The band edge of a layered potential

(a) A particle on the line has H = −d²/dx² + V (ħ²/2m = 1). V is periodic, and each period has layers of widths w = (1/4, 1, 1/4, 1/4, 1/2) and heights h = (0, 2, 8, 6, 8). Enclose the bottom E₀ of the spectrum.
(b) As in (a), with h = (0, 2, 8, 10, 8).
(c) As in (a), with h = (0, 2, 8, 16, 8).

Bounds are rounded outwards (lower ones down, upper ones up), the free gap is rounded down, and the rank-one test's sum is rounded up. Percentages come from the rounded numbers as printed.

(a) The bottom belongs to a periodic function, and H ≥ V + W′ − W² for any W. The mean of V is μ = (2 + 2 + 3/2 + 4)/(9/4) = 38/9, an upper bound. With W′ = μ − V, W passes the interfaces at 0, 19/18, 59/18, 7/3, 17/9, 0 plus a constant, so centring it gives E₀ ≥ 38/9 − (59/36)² = 1991/1296 > 1.536.

On one period −d²/dx² ≥ Δ(1 − |1⟩⟨1|), with Δ ≤ 4π²/(Σw)², the free gap, and |1⟩ the normalized constant. By Cauchy–Schwarz, H ≥ E if E < Δ and Σw/(h + Δ − E) ≤ Σw/Δ. Here 64π²/81 > 15/2 = Δ, and E = 25/8 passes the rank-one test: 2/35 + 8/51 + 2/99 + 2/83 + 4/99 ≤ 0.2988 ≤ 3/10. So E₀ ≥ 25/8 = 3.125.

For an upper bound let g be periodic with mean zero and g″ = V − μ, so that ∫Vg = −∫g′². At depth t in each layer, the first-order correction is
  g = −5/216 + 16t/9 − 19t²/9: ∫g′² = 1609/3888, ∫g² = 10043/1244160
  g = 125/432 + 13t/18 − 10t²/9: ∫g′² = 547/972, ∫g² = 6091/62208
  g = −43/432 − 3t/2 + 17t²/9: ∫g′² = 1099/3888, ∫g² = 257/15360
  g = −77/216 − 5t/9 + 8t²/9: ∫g′² = 31/972, ∫g² = 12953/311040
  g = −95/216 − t/9 + 17t²/9: ∫g′² = 241/486, ∫g² = 967/17280
In all ∫g′² = 193/108, ∫g² = 22843/103680 and ∫(V − μ)g² = 707/7290. So 1 + (4/5)g gives E₀ ≤ 38/9 + (−386/225 + 5656/91125)/(9/4 + 22843/162000) < 3.531.

So 3.125 ≤ E₀ ≤ 3.531, a gap of 58% of the depth below V's mean (0.699). Numerically (uncertified) E₀ ≈ 3.5231. On the same scale the lower bounds 1.536 and 3.125 miss it by 284% and 57%, and the upper bounds 4.223 and 3.531 by 100% and 1.1%.

(b) The mean of V is μ = (2 + 2 + 5/2 + 4)/(9/4) = 14/3, an upper bound. With W′ = μ − V, W passes the interfaces at 0, 7/6, 23/6, 3, 5/3, 0 plus a constant, so centring it gives E₀ ≥ 14/3 − (23/12)² = 143/144 > 0.993.

Here 64π²/81 > 15/2 = Δ, and E = 13/4 passes the rank-one test: 1/17 + 4/25 + 1/49 + 1/57 + 2/49 ≤ 0.2976 ≤ 3/10. So E₀ ≥ 13/4 = 3.25.

At depth t in each layer, the first-order correction is
  g = 1/72 + 2t − 7t²/3: ∫g′² = 229/432, ∫g² = 1967/138240
  g = 53/144 + 5t/6 − 4t²/3: ∫g′² = 91/108, ∫g² = 5063/34560
  g = −19/144 − 11t/6 + 5t²/3: ∫g′² = 223/432, ∫g² = 809/27648
  g = −35/72 − t + 8t²/3: ∫g′² = 7/108, ∫g² = 99/1280
  g = −41/72 + t/3 + 5t²/3: ∫g′² = 43/54, ∫g² = 259/3456
In all ∫g′² = 11/4, ∫g² = 3943/11520 and ∫(V − μ)g² = 109/360. So 1 + (3/4)g gives E₀ ≤ 14/3 + (−165/64 + 109/640)/(9/4 + 3943/20480) < 3.681.

So 3.250 ≤ E₀ ≤ 3.681, a gap of 43% of the depth below V's mean (0.996). Numerically (uncertified) E₀ ≈ 3.6704. On the same scale the lower bounds 0.993 and 3.250 miss it by 269% and 42%, and the upper bounds 4.667 and 3.681 by 100% and 1.1%.

(c) The mean of V is μ = (2 + 2 + 4 + 4)/(9/4) = 16/3, an upper bound. With W′ = μ − V, W passes the interfaces at 0, 4/3, 14/3, 4, 4/3, 0 plus a constant, so centring it gives E₀ ≥ 16/3 − (7/3)² = −1/9 > −0.12, no better than min V.

Here 64π²/81 > 15/2 = Δ, and E = 10/3 passes the rank-one test: 3/50 + 6/37 + 3/146 + 3/242 + 3/73 ≤ 0.2963 ≤ 3/10. So E₀ ≥ 10/3 > 3.33.

At depth t in each layer, the first-order correction is
  g = 5/72 + 7t/3 − 8t²/3: ∫g′² = 79/108, ∫g² = 311/11520
  g = 35/72 + t − 5t²/3: ∫g′² = 37/27, ∫g² = 137/576
  g = −13/72 − 7t/3 + 4t²/3: ∫g′² = 109/108, ∫g² = 629/11520
  g = −49/72 − 5t/3 + 16t²/3: ∫g′² = 19/108, ∫g² = 5237/34560
  g = −55/72 + t + 4t²/3: ∫g′² = 79/54, ∫g² = 1907/17280
In all ∫g′² = 19/4, ∫g² = 6697/11520 and ∫(V − μ)g² = 403/360. So 1 + (2/3)g gives E₀ ≤ 16/3 + (−38/9 + 403/810)/(9/4 + 6697/25920) < 3.85.

So 3.33 ≤ E₀ ≤ 3.85, a gap of 34% of the depth below V's mean (1.51). Numerically (uncertified) E₀ ≈ 3.828. On the same scale the lower bounds −0.12 and 3.33 miss it by 261% and 33%, and the upper bounds 5.34 and 3.85 by 100% and 1.5%.